⁵⁰Cr in the s1/2–d3/2–f7/2 shell model with a surface delta force, spin 1

⁵⁰Cr is modelled as ten protons and twelve neutrons outside an inert ²⁸Si core, in the finite basis of the orbits 1s1/2, 0d3/2 and 0f7/2 at ε = 0, 1.3 and 3.6 MeV. They interact only through the surface delta force −4πA δ(Ω₁₂), with all radial integrals set to 1 and A = 0.7 MeV. Bound E, the lowest of the 631 levels with spin I = 1 and either parity.

After allowing for any numerical error, bounds are rounded outwards (lower ones down, upper ones up). Gaps come from the printed numbers.

Some diagonal elements of the interaction V, in MeV:
d3/2–d3/2, J = 0…3: −1.40, −0.84, −0.28, −0.84
d3/2–f7/2, J = 2…5: −2.40, −0.80, −0.53, −1.02 (T = 0) and 0, −0.27, 0, −0.85 (T = 1)
f7/2–f7/2, J = 0…7: −2.80, −1.47, −0.67, −0.69, −0.33, −0.66, −0.16, −1.14
Between J = 0 pairs in s1/2, d3/2, f7/2, V ≈ [−0.70, −0.99, −1.40; −0.99, −1.40, −1.98; −1.40, −1.98, −2.80].

Average over all determinants of protons (s1/2)² (d3/2)⁴ (f7/2)⁴, neutrons (s1/2)² (d3/2)⁴ (f7/2)⁶. Pair counts times means of the unrounded V, isospin 0 then 1, are 3·(−0.700) + 3·(−0.700) for s1/2–s1/2, 8·(−1.050) + 24·(−0.350) for s1/2–d3/2, 10·(−1.050) + 30·(−0.350) for s1/2–f7/2, 10·(−0.840) + 18·(−0.467) for d3/2–d3/2, 20·(−1.050) + 60·(−0.350) for d3/2–f7/2 and 13.5·(−0.933) + 31.5·(−0.400) for f7/2–f7/2. With Σε = 46.4, this centroid, taken without regard to spin, is −79.60.

H is the sum over 231 pairs of V + (ε₁ + ε₂)/21, whose lowest eigenvalues, with their (J, T), are at least −4.673 (0⁺, 1), −2.987 (1⁺, 0), −2.167 (2⁻, 0), −1.680 (4⁻, 0), −1.321 (2⁺, 1), −1.194 (3⁻, 0), −1.162 (1⁺, 0), −0.911 (3⁺, 0), −0.881 (3⁻, 1) and −0.800 (7⁺, 0). So E ≥ 231·(−4.673) ≥ −1079.47. By Yang's bound one pair state holds at most 22·8/(2·28) = 22/7 pairs, so filling the multiplets gives E ≥ (66/7)·(−4.673) + (66/7)·(−2.987) + (110/7)·(−2.167) + (198/7)·(−1.680) + (330/7)·(−1.321) + 22·(−1.194) + (66/7)·(−1.162) + 22·(−0.911) + 66·(−0.881) + (11/7)·(−0.800) ≥ −332.75.

Minimizing ⟨H⟩ over two-body density matrices that obey necessary conditions gives a lower bound. Coupled to good angular momentum, the matrix has 47 entries, with ⟨I²⟩ = 2 (which fixes the spin only on average) and ⟨T²⟩ ≥ 2. D, Q and G require ⟨O†O⟩ ≥ 0 for O = aa, a†a† and a†a, and T1 and T2 require ⟨O†O + OO†⟩ ≥ 0 for a†a†a† and a†a†a, in blocks labelled by the rank, parity and isospin of O. Where a row's optimum clearly violates a block not yet imposed, one is named. The last row gives up isospin averaging, to fix exactly Z = 10 valence protons.
conditions | blocks, largest size | E ≥ | gap | violated eigenvalue | time
D | 18, 4 | −732.26 | 17781% | G(1⁺, 0): −29 | 30 ms
DQ | 36, 4 | −120.53 | 1021% | G(1⁺, 0): −0.66 | 50 ms
DG | 42, 5 | −99.10 | 434% | Q(3⁻, 0): −0.37 | 60 ms
DQG | 60, 5 | −92.82 | 262% | T2(9/2⁻, 1/2): −0.071 | 80 ms
+T1 | 93, 13 | −92.82 | 262% | T2(9/2⁻, 1/2): −0.071 | 0.2 s
+T2 | 132, 38 | −90.36 | 195% | – | 0.6 s
+sharp Z | 144, 76 | −89.59 | 174% | – | 5 s
From above, diagonalization in the better parity sector (4,207 states, 6 s) gives −83.25. So −89.59 ≤ E ≤ −83.25 MeV, with the lower bound from the +sharp Z row, whose own certificate isn't printed. Gaps to that upper bound are shares of 3.65 MeV, the trial state's gain below the centroid.

In the trial state, the DQG certificate's squares make up its gap of 9.57 MeV (G 81%, Q 19%). Of its 24 G blocks, these matter most. Listed, from unrounded values, are the lowest eigenvalue at the DQ optimum, the MeV lost if the block is dropped, its squares' value in the trial state, and the main transitions in its leading square.
block | eigenvalue | loss | value | transitions
(3⁺, 0) | −0.66 | 2.3 | 2.25 | 98% f7/2→f7/2
(5⁺, 0) | −0.38 | 1.2 | 2.53 | 100% f7/2→f7/2
(1⁺, 0) | −0.66 | 1.1 | 0.31 | 77% d3/2→d3/2, 12% f7/2→f7/2, 5% d3/2→s1/2
(3⁻, 0) | −0.52 | 0.81 | 0.54 | 55% f7/2→s1/2, 18% s1/2→f7/2, 17% f7/2→d3/2
(1⁺, 1) | −0.45 | 0.60 | 1.42 | 42% f7/2→f7/2, 18% d3/2→d3/2, 17% d3/2→s1/2
(2⁻, 0) | −0.52 | 0.22 | 0.29 | 72% f7/2→d3/2, 28% d3/2→f7/2
(5⁻, 0) | −0.52 | 0.062 | 0.18 | 66% f7/2→d3/2, 34% d3/2→f7/2
(2⁺, 0) | −0.64 | 0.011 | 0.04 | 63% d3/2→s1/2, 37% s1/2→d3/2

The orbits' occupations (uncertified), and the number of pairs in the fullest J = 0 isotriplet:
optimum | s1/2 | d3/2 | f7/2 | pairs
DQ | 3.38 | 6.69 | 11.93 | 11.75
DQG | 3.69 | 6.94 | 11.36 | 4.21
+T1 | 3.69 | 6.94 | 11.36 | 4.21
+T2 | 3.73 | 7.20 | 11.06 | 3.98
diagonalization | 3.87 | 7.59 | 10.54 | 2.93

With ⟨H⟩ ≤ −83.25 added, the last rung proves that the lowest state has, on average, 1.86 to 4.00 nucleons in s1/2, 4.46 to 8.00 in d3/2 and 9.99 to 13.91 in f7/2.